Two bosons on a ring with a well

Two bosons (ħ = m = 1) move in the continuum on a ring of circumference 4, with −2 ≤ x ≤ 2, in the potential v(x) = −2χ[−0.5, 0.5], where χ is 1 on its interval and 0 elsewhere. They have the Gaussian repulsion w(r) = 0.5 exp(−r²) along the chord r = (4/π)|sin(πΔx/4)|. E is the lowest level without flux. What does a flux Φ of half a quantum do?

Bounds, including those on w and one-particle levels, are rounded outwards (lower ones down, upper ones up). Tabulated gaps come from the printed numbers.

The lowest one-particle levels are:
Φ | orbital | free wavenumber | energy to first order in v | certified at least
0 | 1 | 0 | 0 − 0.500 | −0.928
0 | 2, 3 | ±(1/2)π | 1.234 − 0.500 ± 0.318 | 0.710, 1.005
½ | 1, 2 | ±(1/4)π | 0.308 − 0.500 ± 0.450 | −0.886, 0.241
Dropping w gives E ≥ −2 × 0.928 = −1.856, and w ≥ w(4/π) ≥ 0.098 raises that to −1.758.

A preliminary trial state gives E ≤ −1.51. Bazley's inequality w ≥ P[P(w + c)⁻¹P]⁻¹P − c holds for any projection P and shift c > 0. If P keeps the orbital products with energy under the cutoff −1.51 + c, all others stay at or above −1.51, and a finite matrix gives the bound. For the orbitals (1,1) alone, ⟨w⟩ ≈ 0.347 would become 1/0.7500 − 1 ≈ 0.333 at c = 1. The cutoff −0.51 keeps one state and gives −1.522. The final trial state's main configurations in the first eight orbitals have these uncertified weights.
orbitals | energy | in that matrix's lowest state | in the final trial state
(1,1) | −2 × 0.928 = −1.856 | 1.0000 | 0.9964
(1,2) | −0.928 + 0.710 = −0.218 | left out | 0.0030
(3,3) | 2 × 1.005 = 2.010 | left out | 0.0003
all others | – | under 0.0005 | 0.0003

Rayleigh–Ritz gives upper bounds, and gaps are relative to w's effect, 0.341.
c | cutoff | states | lower | upper | gap | time
1 | −0.51 | 1 | −1.522 | −1.507 | 4.4% | 20 ms
3 | 1.49 | 4 | −1.5158 | −1.5130 | 0.82% | 20 ms
10 | 8.49 | 12 | −1.51496 | −1.51476 | 0.059% | 20 ms
30 | 28.49 | 38 | −1.51495 | −1.51483 | 0.035% | 20 ms
At the fixed cutoff 8.49, c = 0.5 gives −1.51597, c = 5 gives −1.51504, c = 10 gives −1.51496 and c = 11 gives only the omitted states' 8.49 − 11 = −2.51. Altogether −1.51495 ≤ E ≤ −1.51483. Even without w, the enclosures of the orbital energies would leave a gap of 0.00011.

The same method encloses the other state.
state | bound without w | main orbitals and weight | lower | upper | minus E
lowest level at Φ = ½ | −1.772 | (1,1), over 99% | −1.40617 | −1.40604 | [0.10866, 0.10891]
The flux raises the ground state by between 0.10866 and 0.10891.

Other repulsions give:
w | ground state at Φ = 0 | at Φ = ½ | shift
0.05 exp(−r²) | [−1.82029, −1.82018] | [−1.73451, −1.73439] | [0.08567, 0.08590]
0.125 exp(−r²) | [−1.76861, −1.76849] | [−1.67937, −1.67924] | [0.08912, 0.08937]
0.25 exp(−r²) | [−1.68315, −1.68303] | [−1.58783, −1.58770] | [0.09520, 0.09545]
0.75 exp(−r²) | [−1.35064, −1.35052] | [−1.22651, −1.22639] | [0.12401, 0.12425]